Weighted cluster bounds for the ionic Hubbard model on the ladder with unequal legs at n = 1

Spin-½ electrons move on an infinite one-dimensional lattice with sites A, B, C and D in each cell. Each cell's bonds, with the far end's cell offset in brackets, are of four types:
  α (one leg): A–C, C–A(1), with t = 1
  β (the other leg): B–D, D–B(1), with t = 0.7
  γ (rungs): A–B, with t = 1
  δ (rungs): C–D, with t = 1
Each site has three bonds.

  H = −Σ_bonds t T_ij + Σ_sites [(U/2) q_i² + ε q_i],

with T_ij = Σ_σ (c†_iσ c_jσ + h.c.) and q_i = n_i − 1. Here U = 10; ε = 3 on A and D; ε = −3 on B and C. There is n = 1 electron per site, and e is the ground-state energy per site. How well do clusters of 2 to 7 sites, and stars, bound e from below?

Bounds are rounded outwards (lower ones down, upper ones up), and levels are rounded down unless marked “about”. Unless stated otherwise, gaps and percentages come from the printed numbers.

Single bonds. Sharing each site's terms equally among its bonds writes H as a sum of two-site operators h.
  α, 2 per cell (1 = A, 2 = C): h = −T_12 + (5/3)(q_1² + q_2²) + q_1 − q_2. With N = 0 to 4 electrons the lowest levels are 10/3, 5/3 − √2 ≥ 0.2524, −1.1238, 5/3 − √2 ≥ 0.2524 and 10/3.
  β, 2 per cell (1 = B, 2 = D): h = −0.7 T_12 + (5/3)(q_1² + q_2²) − q_1 + q_2. The levels are 10/3, 5/3 − 0.1√149 ≥ 0.4460, −0.6562, 5/3 − 0.1√149 ≥ 0.4460 and 10/3.
  γ, 1 per cell (1 = A, 2 = B): the same h as α.
  δ, 1 per cell (1 = C, 2 = D): h = −T_12 + (5/3)(q_1² + q_2²) − q_1 + q_2. The levels are 10/3, 5/3 − √2 ≥ 0.2524, −1.1238, 5/3 − √2 ≥ 0.2524 and 10/3.
The minima add, so e ≥ [2 × (−1.1238) + 2 × (−0.6562) − 1.1238 − 1.1238]/4 = −1.4519.

Stars. Give each site its own terms and half of each of its bonds. Its neighbours then enter through a single orbital 2, with hopping ½√(Σt²).
  A: Σt² = 3 × 1², so h = −√0.75 T_12 + 5 q_1² + 3 q_1, with lowest level −0.7229 at N = 2.
  B: Σt² = 2 × 0.7² + 1², so h = −√0.495 T_12 + 5 q_1² − 3 q_1, with lowest level −0.5107 at N = 2.
  C: Σt² = 3 × 1², so h = −√0.75 T_12 + 5 q_1² − 3 q_1, with lowest level −0.7229 at N = 2.
  D: Σt² = 2 × 0.7² + 1², so h = −√0.495 T_12 + 5 q_1² + 3 q_1, with lowest level −0.5107 at N = 2.
So e ≥ [−0.7229 − 0.5107 − 0.7229 − 0.5107]/4 = −0.6168.

Upper bounds come from trial states. Uncorrelated sites, filled at random so as to minimize just the on-site terms, have energy 0. A Hartree–Fock state (local spins up to 0.46, hardly any net spin) gives e ≤ −0.3336. Matrix-product states of bond dimension 16, 40 and 100 give e ≤ −0.3921, −0.4013 and −0.4017. A gap is the distance from a lower bound to −0.4017, relative to the energy 0.4017 gained over the uncorrelated sites.

Anderson's clusters. Averaging a ground state over the lattice's symmetries keeps its energy and gives equivalent terms equal means. So if a cluster operator h has the same total coefficient, for each type of term, as one cell of H − μ Σ q_i, then 4e = ⟨h⟩, which is at least the lowest level λ of h over all sectors of particle number and Sᶻ. Each bound has its own best μ, and a cluster's means refer to a mixture of the lowest states of h with the right density. Several clusters (I, II, …) may share h, and then their λ add. In equal sharing, each of them counts once for every symmetric copy that it has per cell. The table gives the lower bound on e when each total is shared equally, and when the shares are optimized. Sites are named by position, so B1 is site B of cell 1.
row | sites | shape | bonds | largest sector | equal weights | optimized | gap | seconds
(a) | A0 B0 C0; B0 C0 D0; A0 C0 D0 | path; path; path | 1α 1γ; 1β 1δ; 1α 1δ | 9 | −1.0035 | −0.8604 | 114% | 0.1
(b) | A0 B0 C0 D0; A0 C0 A1 C1; B0 D0 B1 D1 | 4-ring; path; path | 1α 1β 1γ 1δ; 3α; 3β | 36 | −0.9072 | −0.6277 | 56% | 0.8
(c) | A0 B0 C0 D0 A1; B0 C0 D0 B1 D1; C0 D0 A1 B1 C1 | 4-ring, one dangling site; tree; 4-ring, one dangling site | 2α 1β 1γ 1δ; 3β 1δ; 2α 1β 1γ 1δ | 100 | −0.6339 | −0.5113 | 27% | 1
(d) | A0 B0 C0 D0 A1 B1; C0 D0 A1 B1 C1 D1 | two 4-rings; two 4-rings | 2α 2β 2γ 1δ; 2α 2β 1γ 2δ | 400 | −0.5454 | −0.4766 | 19% | 0.7
(e) | A0 B0 C0 D0 A1 B1 C1; A0 C0 D0 A1 B1 C1 D1 | two 4-rings, one dangling site; two 4-rings, one dangling site | 3α 2β 2γ 1δ; 3α 2β 1γ 2δ | 1225 | −0.5186 | −0.4439 | 11% | 6
Optimized, (c) with 5 sites beats every equal-weight row.

Number the sites as listed, from 1. Row (a) has bonds α 13, γ 12 in I, β 13, δ 23 in II and α 12, δ 23 in III. Its optimized weights, at μ = 0.58, round to
  h on I = −1.61 T_13 − T_12 + 4.73 q_1² + 1.44 q_2² + 3 q_3² + 2.24 q_1 − 1.28 q_2 − 2.31 q_3.
  h on II = −1.4 T_13 − 0.78 T_23 + 3.56 q_1² + 0.24 q_2² + 4.86 q_3² − 2.3 q_1 − 0.25 q_2 + 2.3 q_3.
  h on III = −0.39 T_12 − 0.22 T_23 + 0.27 q_1² + 1.76 q_2² + 0.14 q_3² + 0.18 q_1 − 1.02 q_2 + 0.12 q_3.
With 0, 1, 2, … electrons the lowest levels are about 10.52, 4.43, 0.53, −1.754, −1.756, 0.33, 7.82 on I; 8.91, 2.52, −0.78, −1.286, −1.285, 0.86, 8.41 on II; 2.89, 0.04, −0.401, −0.402, −0.17, 0.40, 1.45 on III. The proved minima give e ≥ [−1.7559 − 1.2856 − 0.4022]/4 ≥ −0.8610. A separate certificate, not shown, has less rounded coefficients, and its own minima over all particle numbers give −0.8604.

Row (d) has bonds α 13 35, β 24 46, γ 12 56, δ 34 in I and α 13 35, β 24 46, γ 34, δ 12 56 in II. In its certificate, at μ = 0, h is the sum over rows of the coefficient times the average of the operators.
operators | equal share | mean at equal shares (uncertified) | optimized coefficient, rounded
T_ij on α bonds, total −2:
  I: T_13, T_35 | 1/2 | 0.89 | −1
  II: T_13, T_35 | 1/2 | 0.89 | −1
T_ij on β bonds, total −1.4:
  I: T_24, T_46 | 1/2 | 0.72 | −0.7
  II: T_24, T_46 | 1/2 | 0.72 | −0.7
T_ij on γ bonds, total −1:
  I: T_12, T_56 | 2/3 | 0.59 | −0.25
  II: T_34 | 1/3 | 0.21 | −0.75
T_ij on δ bonds, total −1:
  I: T_34 | 1/3 | 0.21 | −0.75
  II: T_12, T_56 | 2/3 | 0.59 | −0.25
q_i² on A, total 5:
  I: q_1², q_5² | 2/3 | 0.15 | 1.18
  II: q_3² | 1/3 | 0.20 | 3.82
q_i² on B, total 5:
  I: q_2², q_6² | 2/3 | 0.12 | 1.16
  II: q_4² | 1/3 | 0.13 | 3.84
q_i² on C, total 5:
  I: q_3² | 1/3 | 0.20 | 3.82
  II: q_1², q_5² | 2/3 | 0.15 | 1.18
q_i² on D, total 5:
  I: q_4² | 1/3 | 0.13 | 3.84
  II: q_2², q_6² | 2/3 | 0.12 | 1.16
q_i on A, total 3:
  I: q_1, q_5 | 2/3 | −0.12 | 1.18
  II: q_3 | 1/3 | −0.15 | 1.82
q_i on B, total −3:
  I: q_2, q_6 | 2/3 | 0.10 | −0.35
  II: q_4 | 1/3 | 0.10 | −2.65
q_i on C, total −3:
  I: q_3 | 1/3 | 0.15 | −1.82
  II: q_1, q_5 | 2/3 | 0.12 | −1.18
q_i on D, total 3:
  I: q_4 | 1/3 | −0.10 | 2.65
  II: q_2, q_6 | 2/3 | −0.10 | 0.35
The levels are about 8.34, 2.49, 0.71, −0.05, −0.74, −0.956, −0.953, −0.52, 0.04, 1.10, 2.37, 5.01, 11.66 on I; 11.66, 5.01, 2.37, 1.10, 0.04, −0.52, −0.953, −0.956, −0.74, −0.05, 0.71, 2.49, 8.34 on II. The proved minima give e ≥ [−0.9560 − 0.9560]/4 = −0.4780. A separate certificate with less rounded coefficients gives −0.4766. Equal weights let ⟨T_12⟩ in II exceed ⟨T_34⟩ in I by 0.38, and the optimum brings both to about 0.51.

Reweighting (d) gains 0.0688, or 48% of its gap at equal weights. By the unrounded bounds of separate runs, reweighting only T_ij gives 20% of that gain, only q_i² gives 11% and only q_i gives 5%. Reweighting all but T_ij gives 13%, all but q_i² gives 37% and all but q_i gives 72%.

The gap 0.0749 of (d) splits among the terms of H by the difference of their uncertified means:
term | coefficient per site | mean in the bound | in the best trial state | part of the gap
T_ij on α bonds | −0.5 | 0.7692 | 0.5070 | 0.1311
T_ij on β bonds | −0.35 | 0.6522 | 0.3568 | 0.1034
T_ij on γ bonds | −0.25 | 0.5068 | 0.6145 | −0.0269
T_ij on δ bonds | −0.25 | 0.5068 | 0.6145 | −0.0269
q_i² on A | 1.25 | 0.1615 | 0.1275 | −0.0425
q_i² on B | 1.25 | 0.1390 | 0.0906 | −0.0605
q_i² on C | 1.25 | 0.1615 | 0.1275 | −0.0425
q_i² on D | 1.25 | 0.1390 | 0.0906 | −0.0605
q_i on A | 0.75 | −0.1241 | −0.1015 | 0.0170
q_i on B | −0.75 | 0.1170 | 0.0728 | 0.0332
q_i on C | −0.75 | 0.1240 | 0.1015 | 0.0169
q_i on D | 0.75 | −0.1170 | −0.0728 | 0.0332
These approximate parts add up to 0.0750.

Result: −0.4439 ≤ e ≤ −0.4017, a gap of 11%. The lower bound comes from row (e), by a separate certificate that is not shown. The best mean-field energy found, −0.3336, is too high by 0.0681 to 0.1103.